Cutting planes from counting electrons and coupling spins: 10 electrons in 8 orbitals of the triplet [N]=C[NH]

The triplet CH₂N₂ (SMILES [N]=C[NH], with its heavy atoms numbered from the left). It lies in the xy plane. Bond lengths in Å: N1–C 1.27; C–N3 1.30. We keep 10 electrons in 8 localized ROHF/cc-pVDZ orbitals of the triplet, and freeze the other 12. Filled in the mean field: 1 = σ(N1–C), 2 = sp(N1), 3 = sp(N3), 4 = πz(N1–C–N3). Half filled: 5 = pz(N1) − pz(N3), 6 = p(N1). Empty: 7 = πz*(N1–C–N3), 8 = σ*(N1–C).

H = Σ h_pq E_pq + ½ Σ (pq|rs)(E_pq E_rs − δ_qr E_ps), where E_pq = a_p†a_q + b_p†b_q, and a and b annihilate up and down electrons. Our bounds are for this finite model, defined by these rounded integrals, with h_pq = h_qp, (pq|rs) = (qp|rs) = (rs|pq) and all others zero. Repulsion integrals under 15 were replaced by their mean field. All energies are in millihartree.
h11 = −5387, h22 = −4484, h33 = −3518, h44 = −3977, h55 = −3912, h66 = −4401, h77 = −3710, h88 = −3847, h12 = −197, h13 = 31, h18 = −342, h23 = −11, h26 = 1, h28 = −117, h36 = 96, h38 = −95, h45 = −384, h47 = −123, h57 = −336, h68 = −3
(11|11) = 857, (11|22) = 502, (11|33) = 257, (11|44) = 482, (11|55) = 444, (11|66) = 594, (11|77) = 500, (11|88) = 737, (22|22) = 766, (22|33) = 183, (22|44) = 353, (22|55) = 411, (22|66) = 619, (22|77) = 383, (22|88) = 500, (33|33) = 750, (33|44) = 358, (33|55) = 407, (33|66) = 220, (33|77) = 378, (33|88) = 281, (44|44) = 432, (44|55) = 403, (44|66) = 384, (44|77) = 449, (44|88) = 469, (55|55) = 447, (55|66) = 417, (55|77) = 416, (55|88) = 429, (66|66) = 654, (66|77) = 403, (66|88) = 552, (77|77) = 492, (77|88) = 506, (88|88) = 699
(14|14) = 46, (15|15) = 33, (16|16) = 58, (17|17) = 20, (18|18) = 160, (24|24) = 21, (25|25) = 45, (26|26) = 91, (27|27) = 34, (28|28) = 34, (34|34) = 17, (35|35) = 35, (37|37) = 23, (45|45) = 132, (47|47) = 100, (48|48) = 22, (56|56) = 17, (57|57) = 115, (58|58) = 16, (68|68) = 31, (78|78) = 35
(11|13) = 16, (11|18) = 55, (11|28) = 57, (11|36) = −27, (11|38) = 36, (11|45) = 134, (11|47) = −38, (11|57) = 99, (22|18) = 122, (22|28) = −57, (22|36) = −27, (22|38) = 26, (22|45) = 158, (22|47) = 66, (22|57) = 159, (33|18) = −34, (33|28) = 19, (33|36) = 40, (33|38) = −57, (33|45) = −151, (33|47) = 52, (33|57) = −145, (44|18) = −17, (44|28) = 32, (44|47) = −31, (55|18) = 46, (55|47) = 53, (66|12) = 26, (66|18) = 127, (66|36) = −29, (66|38) = 27, (66|45) = 137, (66|47) = 41, (66|57) = 128, (77|18) = −27, (77|28) = 33, (77|47) = −43, (88|18) = 28, (88|28) = 43, (88|36) = −21, (88|38) = 30, (88|45) = 102, (88|47) = −46, (88|57) = 84
(12|18) = 27, (12|47) = 18, (14|15) = 36, (14|25) = 21, (14|27) = 22, (14|78) = 36, (15|24) = 15, (15|25) = 23, (15|27) = 21, (15|58) = 18, (15|78) = 25, (16|26) = 44, (16|68) = 36, (17|48) = 21, (18|28) = −22, (18|45) = 61, (18|47) = 77, (18|57) = 65, (24|25) = 30, (24|27) = 24, (25|27) = 38, (26|68) = 26, (27|78) = 16, (28|47) = −21, (34|35) = −23, (34|37) = 18, (35|37) = −27, (36|45) = −20, (36|57) = −19, (38|45) = 23, (38|57) = 23, (45|57) = 116

How far can a lower bound on the energy E of the lowest triplet be raised by linear inequalities that can be derived by hand, with no new matrix conditions? The variational 2-RDM (two-electron reduced density matrix) lower bound, or bootstrap, is a semidefinite program. Its unknowns are the one- and two-body moments (expectation values), and it minimizes ⟨H⟩ under conditions that the true state meets. The moments that it finds, the minimizer, need not be those of any state. They can be taken real, and averaged over spin rotations and the changes of orbitals' signs that leave H unchanged. For an open shell, averaging over rotations makes the program smaller but the bound weaker. We start with the sum rules ⟨N⟩ = 10, ⟨E_pq N⟩ = 10⟨E_pq⟩ and ⟨S²⟩ = 2, and with ⟨O†O⟩ ≥ 0 for every O that removes two electrons (the P condition), adds two (Q) or moves one (G). At each step we try several further conditions, and keep the cheapest that gains at least three quarters as much as the best.

For orbital 1, say, α1 = a1†a1, β1 = b1†b1, α1′ = 1 − α1, n1 = E11, m1 = 2 − n1, q1 = n1 − 1, S1 is its spin, and z1, s1 and d1 project on zero, single and double occupation. A configuration lists the number of electrons in each orbital. The upper bound comes from a trial state, here the lowest triplet eigenvector, at −24977.559. Its main configurations, with their weights rounded down, are 22221100 91.3%, 22211110 4.6%, 22201120 1.3%, 22212100 0.66%, 12211111 0.39%, 22220110 0.34%. Numbers are computed in floating point unless they are called proved. Proved bounds are rounded outwards. Unproved energies and gains can be off by 1 in their last digit, as we round them so that they add up. Working uses the printed numbers, an expectation value given without working uses the unrounded moments, and a 0 may be a small number rounded.

Step 1. P, Q and G give −24997.800, which leaves a gap of 20.241. We show a few of the moments, rounded, in units of 10⁻³. We mostly pick ones that differ a lot from the trial state's, or that a test below depends on.
moment | meaning | trial state | minimizer
d7 | πz*(N1–C–N3) doubly occupied | 14 | 34
z4 | πz(N1–C–N3) empty | 14 | 23
m4n7 | holes in πz(N1–C–N3) times electrons in πz*(N1–C–N3) | 105 | 137
S4·S6 | spin correlation of πz(N1–C–N3) and p(N1) | 9 | 20
S5·S7 | spin correlation of orbital 5 and πz*(N1–C–N3) | −25 | −30
S6·S7 | spin correlation of p(N1) and πz*(N1–C–N3) | 7 | 18
E74² | a pair from πz(N1–C–N3) to πz*(N1–C–N3) | −221 | −277
Against the trial state, the minimizer changes the terms of H that move no electrons by +19.38. Among the others, it saves most on moving a pair from πz(N1–C–N3) to πz*(N1–C–N3) (−5.64), then two electrons from σ(N1–C) and πz(N1–C–N3) to πz*(N1–C–N3) and σ*(N1–C) (−4.54), then a pair from σ(N1–C) to σ*(N1–C) (−4.14).

To find the numbered tests, we scan thousands of simple inequalities at the minimizer, and pick a few that it breaks, favouring short ones with a large estimated gain. For contrast, we sometimes add one that it meets.

(1) W = S5·S7 − 2 S6·S7 vanishes unless πz*(N1–C–N3) has an unpaired electron. If only orbital 5 has one too, W ≥ −¾, and if only 6 has, W ≥ −½. If both have, W is −¼ in the quartet and ¼ ± ½√7 in the doublets. So, rounding down, W ≥ −(9/8) s7.
⟨(9/8) s7 + S5·S7 − 2 S6·S7⟩ = (9/8)(23) + (−30) − 2(18) ≈ −40, which is impossible. The trial state gives 26.7. Mixing in 40/66.7 ≈ 60% of the trial state would repair it, so alone it can close at most that much of the gap.

(2) The spin of p(N1) can couple to πz(N1–C–N3) only while that holds one electron, and S4·S6 is −¾ in a singlet and ¼ in a triplet. So S4·S6 ≤ ¼ s4.
⟨¼ s4 − S4·S6⟩ = ¼(41) − 20 = −9.75, which is impossible. The trial state gives 6.1. So alone it can close at most 9.75/15.85 ≈ 62% of the gap.

(3) X = α5 + α7 − α4′ takes integer values, so X(X − 1) ≥ 0.
⟨½X(X − 1)⟩ = ⟨α4′ − α4′α5 − α4′α7 + α5α7⟩ = 44 − 33 − 32 + 12 = −9, which is impossible. The trial state gives 1.7. So alone it can close at most 9/10.7 ≈ 84% of the gap.

(4) Let F be the part of H on orbital 5 and p(N1), with the mean field of electrons outside (2 in orbital 1, 2 in orbital 2, 2 in orbital 3, 2 in orbital 4), which makes h55 = −827, h66 = −916 and h56 = 0.
Diagonalizing it for each number of electrons and spin that can occur there, and rounding down to eighths, shows that F is at least: (0, 0) 0, (1, ½) −916, (2, 0) −1309, (2, 1) −1343, (3, ½) −1306, (4, 0) −751.
With X = n5 + n6 − 2 and T = S5 + S6, it follows that F ≥ L = −1359 − 195 X + 242 X² + 8 T². This is a subsystem constraint.
As plain numbers, the minimizer has ⟨F⟩ = −1339.2, ⟨X⟩ = 0.0207, ⟨X²⟩ = 0.0318 and ⟨T²⟩ = 1.9626, so ⟨F − L⟩ = −1339.2 + 1359 + 195(0.0207) − 242(0.0318) − 8(1.9626) ≈ 0.44, so it holds. The trial state gives 0.77.

A condition's cost is its number of Lagrange multipliers: one for an equation or inequality, and r(r + 1)/2 for each spin block with r rows, which makes 6304 for P, Q and G. Its gain is the rise in the bound when we add it and solve again.
condition | cost | gain
(1) alone | 1 | 0.578
(2) alone | 1 | 0.572
(3) alone | 1 | 1.158
(1), (2) and (3) | 3 | 1.352
(2) for every choice of orbitals | 56 | 1.005
(3) for every choice of orbitals | 56 | 1.226
(1) for every choice of orbitals | 336 | 0.695
We keep (3) alone, and the gap falls to 19.083.

Step 2.
moment | meaning | trial state | minimizer
d8 | σ*(N1–C) doubly occupied | 4 | 7
S4·S6 | spin correlation of πz(N1–C–N3) and p(N1) | 9 | 18
S5·S6 | spin correlation of orbital 5 and p(N1) | 233 | 243
S6·S7 | spin correlation of p(N1) and πz*(N1–C–N3) | 7 | 14
E74² | a pair from πz(N1–C–N3) to πz*(N1–C–N3) | −221 | −270

(5) Let T = S3 + S6, the spin of sp(N3) and p(N1), and R = S − T. They must couple to spin 1, so T·S = ½(S² + T² − R²) is 0 if T² = 0, and otherwise has these ranges: T² = ¾, −½ to 1; T² = 2, −1 to 2. So 2 + 4 T² − 5 T·S ≥ 0.
⟨T²⟩ = ⟨¾ s3 + ¾ s6 + 2 S3·S6⟩ = ¾(6) + ¾(991) + 2(0) ≈ 748
⟨T·R⟩ = ⟨S1·S3 + S2·S3 + S3·S4 + S3·S5 + S3·S7 + S3·S8 + S1·S6 + S2·S6 + S4·S6 + S5·S6 + S6·S7 + S6·S8⟩ = 1 + 0 + 0 + 0 + 1 + (−2) + 0 + 0 + 18 + 243 + 14 + (−4) = 271
With T·S = T² + T·R, ⟨2 + 4 T² − 5 T·S⟩ = ⟨2 − T² − 5 T·R⟩ = 2000 − 748 − 5(271) = −103, which is impossible. The trial state gives 13.

(6) The spin of σ*(N1–C) can't pair fully with σ(N1–C), p(N1) and πz*(N1–C–N3) at once. They have spin j ≤ 3/2, and its product with a spin ½ is at least −(j + 1)/2. So S8·(S1 + S6 + S7) ≥ −(5/4) s8.
⟨(5/4) s8 + S1·S8 + S6·S8 + S7·S8⟩ = (5/4)(7) + (−4) + (−4) + (−5) = −4.25, which is impossible. The trial state gives 6.4. So alone it can close at most 4.25/10.65 ≈ 40% of the gap.

(7) While p(N1) holds one electron, the other orbitals have spin ½ or 3/2, to make 1 in all. Then S6·S = ½(S² + S6² − (S − S6)²) is 1 or −½. So S6·S ≤ s6.
⟨S6·S⟩ = ⟨¾ s6 + S1·S6 + S2·S6 + S3·S6 + S4·S6 + S5·S6 + S6·S7 + S6·S8⟩ = ¾(991) + 0 + 0 + 0 + 18 + 243 + 14 + (−4) ≈ 1014
⟨s6 − S6·S⟩ = 991 − 1014 = −23, which is impossible. The trial state gives 2.2.

condition | cost | gain
(5) alone | 1 | 1.087
(6) alone | 1 | 0.214
(7) alone | 1 | 1.105
(7) for every choice of orbitals | 8 | 1.105
(5) for every choice of orbitals | 28 | 1.155
(2) for every choice of orbitals | 56 | 0.254
(1) for every choice of orbitals | 336 | 0.044
The last addition has cut the gain of (1) for every choice of orbitals from 0.695 to 0.044. We keep (7) alone, and the gap falls to 17.978.

Step 3. The unit is now 10⁻⁴.
moment | meaning | trial state | minimizer
d8 | σ*(N1–C) doubly occupied | 36 | 80
q5 | excess electrons in orbital 5 | 54 | 197
q6n7 | excess electrons in p(N1) times electrons in πz*(N1–C–N3) | 5 | 220
S6·S7 | spin correlation of p(N1) and πz*(N1–C–N3) | 66 | 3
E81E74 | electrons from σ(N1–C) to σ*(N1–C) and from πz(N1–C–N3) to πz*(N1–C–N3) | −1093 | −1340

(8) An orbital that is empty or doubly occupied acts as a spin ½ (Anderson's pseudospin), which adding a pair flips. W = ¼[(n6 − 1)(n7 − 1) + (E67² + E76²)] is a product of the pseudospins of p(N1) and πz*(N1–C–N3). It is ¼ or −¾ if neither is singly occupied, and otherwise 0. So W ≤ ¼(1 − s6).
⟨¼(1 − s6) − W⟩ = ⟨¼ + ¼ q6 − ¼ s6 − ¼ q6n7 − ½ E76²⟩ = 2500 + ¼(36) − ¼(9937) − ¼(220) − ½(37) ≈ −49, which is impossible. The trial state gives 6.4.

(9) The spin of σ*(N1–C) can't pair fully with σ(N1–C), sp(N3), p(N1) and πz*(N1–C–N3) at once. They have spin j ≤ 2. So S8·(S1 + S3 + S6 + S7) ≥ −(3/2) s8.
⟨(3/2) s8 + S1·S8 + S3·S8 + S6·S8 + S7·S8⟩ = (3/2)(63) + (−42) + (−17) + (−46) + (−49) = −59.5, which is impossible. The trial state gives 85. So alone it can close at most 59.5/144.5 ≈ 41% of the gap.

(10) X = α6 + β6 − α7 takes integer values, so X(X − 1) ≥ 0.
⟨½X(X − 1)⟩ = ⟨α7 + α6β6 − α6α7 − β6α7⟩ = 455 + 50 − 284 − 282 = −61, which is impossible. The trial state gives 13.2. So alone it can close at most 61/74.2 ≈ 82% of the gap.

A triangle inequality says that the probabilities of an occupation pattern on three spin orbitals and of its opposite have a nonnegative sum.
condition | cost | gain
(8) alone | 1 | 0.137
(9) alone | 1 | 0.299
(10) alone | 1 | 0.151
(5) alone | 1 | 0.127
(8), (9) and (10) | 3 | 0.492
(5) for every choice of orbitals | 28 | 0.127
(8) for every choice of orbitals | 56 | 0.137
(10) for every choice of orbitals | 56 | 0.151
all triangle inequalities | 1120 | 0.317
We keep (8), (9) and (10), and the gap falls to 17.486.

One more scan finds no promising inequality that differs much from the earlier tests, so we stop.

Erdahl's T1 condition is ⟨O†O + OO†⟩ ≥ 0 for any sum O of products of three annihilators. The three-body terms cancel. T2 is like T1, but for products of a creator followed by two annihilators. T2′ extends T2 by letting each of its two squares add its own single annihilators, on any of the same orbitals, to O.
These three additions cost 5, and close 14% of the gap. Leaving out each addition in turn would lose 0.115, 1.380 and 0.492. For comparison, P, Q and G would leave 10.192 with all of T1 at a cost of 15792, or 0.876 with all of T2′ at a cost of 164856. On top of all of T2′, our inequalities would add next to nothing.

For the member of the multiplet with Sz = S, which S₊ annihilates, instead of the average over rotations, P, Q and G alone would cost 18200 and leave an energy gap of 6.624.

For the conditions that we kept, the Lagrange multipliers write H as a constant plus terms with nonnegative expectation values (a sum-of-squares certificate, too long to print). Rounding them and the trial state, checking in exact arithmetic and rounding the result outwards proves −24995.046 ≤ E ≤ −24977.559.
Evaluating the certificate in the trial state shows where the remaining gap is, rounded so as to add up: 0.322 in P, 4.403 in Q, 11.558 in G, 0.157 in (3), 0.235 in (7) and 0.811 in (8), (9) and (10).